Closed walks for free fermions on an infinite decorated chain of four sites per cell

Each site has one fermion mode, and the number of particles is free. H is the sum of h over all shifts of the site numbers by multiples of 4. Enclose the ground-state energy per cell, e₀, for
  (a) h = (c₁†c₄ + c₁†c₆ − c₂†c₄ − c₃†c₄ − c₃†c₅ − c₃†c₆ − c₃†c₈ − c₄†c₇ + h.c.)
  (b) h = (−2c₁†c₄ + c₁†c₆ + c₂†c₄ − c₃†c₄ + c₃†c₅ + c₃†c₆ − c₃†c₈ − c₄†c₇ + h.c.)
  (c) h = (−c₁†c₄ + c₁†c₆ − 2c₂†c₄ + c₃†c₄ − 2c₃†c₅ + c₃†c₆ − 2c₃†c₈ + c₄†c₇ + h.c.)

Bounds, including intermediate ones, are rounded outwards (lower ones down, upper ones up). Percentages come from the rounded numbers as printed.

(a) Let T be the one-particle matrix, with traces per cell. Filling its negative levels gives e₀ = (tr T − S)/2, with S = tr |T|. S is bounded through the traces of powers of T, which are sums over closed walks. Here tr T = 0. Applied to each site's unit vector, T, T² and T³ give the nonzero amplitudes (with × marking repeats)
  site 1: {−1, 1 ×2}, {−2, −1 ×3, 1 ×3, 3}, {−6, −2, −1 ×4, 1 ×8, 2, 3 ×2, 6, 7}
  site 2: {−1 ×2, 1}, {−1, 1 ×5, 2, 3}, {−7, −6, −3 ×2, −2 ×2, −1 ×10, 1 ×2, 6}
  site 3: {−1 ×5}, {−2, −1 ×3, 1 ×5, 2 ×2, 5}, {−12, −10 ×2, −7, −6, −3 ×3, −2 ×2, −1 ×6, 1 ×3}
  site 4: {−1 ×4, 1}, {−1, 1 ×7, 2 ×3, 5}, {−12, −10 ×2, −6, −3, −2 ×2, −1 ×6, 1 ×3, 3 ×2, 7}
Their squared norms add up to tr T² = 3 + 3 + 5 + 5 = 16, tr T⁴ = 19 + 19 + 45 + 45 = 128 and tr T⁶ = 159 + 159 + 473 + 473 = 1264. By Hölder's inequality, √((tr T²)³/tr T⁴) ≤ S ≤ √(n tr T²) for n sites. That is √(16³/128) ≤ S ≤ √(4·16), or 5.6568 ≤ S ≤ 8.

By the rows' sums of absolute values, every level has a size x between 0 and 5. Sum over the levels a polynomial that is nonnegative there, and whose only odd power is x:
  (x − 2)²(5 − x)(x + 9) = −x⁴ + 57x² − 196x + 180, so S ≤ (−128 + 57·16 + 180·4)/196 = 376/49 ≤ 7.6735
  (x² − 5x + 5)²(x² + 10x + 30) = x⁶ − 35x⁴ + 575x² − 1250x + 750, so S ≤ (1264 − 35·128 + 575·16 + 750·4)/1250 = 7.1872
  x(2x − 5)²(5 − x)(8x² + 80x + 225) = −32x⁶ + 1300x⁴ − 18125x² + 28125x, so S ≥ (32·1264 − 1300·128 + 18125·16)/28125 ≥ 5.8328
Finally, e₀ = −S/2.

Hence −3.5936 ≤ e₀ ≤ −2.9164, a gap of 23% of the upper bound's depth below the spectrum's mean (at 0). A grid of wavevectors gives −3.441 (uncertified).

(b) Here tr T = 0. Applied to each site's unit vector, T, T² and T³ give the nonzero amplitudes
  site 1: {−2, 1 ×2}, {−1 ×4, 1, 2 ×2, 3, 6}, {−20, −5 ×2, −2 ×2, −1 ×3, 1 ×5, 2 ×4, 4, 8, 10}
  site 2: {1 ×3}, {−3, −1 ×6, 1, 3}, {−2 ×3, −1 ×5, 1 ×5, 2 ×2, 4 ×2, 7, 8, 10}
  site 3: {−1 ×3, 1 ×2}, {−1 ×4, 1 ×3, 2 ×4, 3, 5}, {−16, −13 ×2, −3, −2, −1 ×3, 1 ×6, 2 ×4, 4 ×2, 7, 8}
  site 4: {−2, −1 ×3, 1}, {−3, −1 ×6, 1 ×3, 2 ×2, 8}, {−20, −16, −13 ×2, −5 ×2, −3, −2 ×3, −1 ×5, 1 ×4, 2 ×2, 8}
So tr T² = 6 + 3 + 5 + 8 = 22, tr T⁴ = 58 + 25 + 57 + 90 = 230 and tr T⁶ = 662 + 275 + 777 + 1146 = 2860. By Hölder's inequality, √(22³/230) ≤ S ≤ √(4·22), or 6.8040 ≤ S ≤ 9.3809.

Now x ≤ 6:
  (x − 2)²(6 − x)(x + 10) = −x⁴ + 72x² − 256x + 240, so S ≤ (−230 + 72·22 + 240·4)/256 = 1157/128 ≤ 9.0391
  (x² − 5x + 5)²(x² + 10x + 30) = x⁶ − 35x⁴ + 575x² − 1250x + 750, so S ≤ (2860 − 35·230 + 575·22 + 750·4)/1250 = 8.368
  x(x − 3)²(6 − x)(2x² + 24x + 81) = −2x⁶ + 117x⁴ − 2349x² + 4374x, so S ≥ (2·2860 − 117·230 + 2349·22)/4374 ≥ 6.9702
Finally, e₀ = −S/2.

Hence −4.184 ≤ e₀ ≤ −3.4851, a gap of 20% of the upper bound's depth below the spectrum's mean (at 0). A grid of wavevectors gives −4.044.

(c) Here tr T = 0. Applied to each site's unit vector, T, T² and T³ give the nonzero amplitudes
  site 1: {−2, −1, 1}, {−2 ×3, −1, 2, 4, 6}, {−24, −11, −8, −6, −2, −1 ×2, 2 ×9, 4 ×3, 6, 10}
  site 2: {−2, 1 ×2}, {−2 ×4, 1, 4, 6}, {−24, −6, −2 ×8, −1, 1, 2 ×2, 4 ×3, 6, 8, 10, 11}
  site 3: {−2 ×2, 1 ×3}, {−2 ×5, −1 ×3, 2, 4, 11}, {−35, −24, −3, −2 ×7, 1, 2 ×2, 4 ×3, 6, 11, 16, 19}
  site 4: {−2 ×2, −1, 1 ×2}, {−2 ×6, −1 ×2, 1, 4, 11}, {−35, −24, −11, −3, −2 ×2, −1, 2 ×7, 4 ×3, 6, 16, 19}
So tr T² = 6 + 6 + 11 + 11 = 34, tr T⁴ = 69 + 69 + 164 + 164 = 466 and tr T⁶ = 1023 + 1023 + 2669 + 2669 = 7384. By Hölder's inequality, √(34³/466) ≤ S ≤ √(4·34), or 9.1838 ≤ S ≤ 11.6620.

Now x ≤ 7:
  (x − 3)²(7 − x)(x + 13) = −x⁴ + 118x² − 600x + 819, so S ≤ (−466 + 118·34 + 819·4)/600 = 11.37
  (x² − 6x + 8)²(x² + 12x + 44) = x⁶ − 48x⁴ + 1200x² − 3456x + 2816, so S ≤ (7384 − 48·466 + 1200·34 + 2816·4)/3456 = 515/48 ≤ 10.7292
Finally, e₀ = −S/2.

Hence −5.3646 ≤ e₀ ≤ −4.5919, a gap of 17% of the upper bound's depth below the spectrum's mean (at 0). A grid of wavevectors gives −5.298.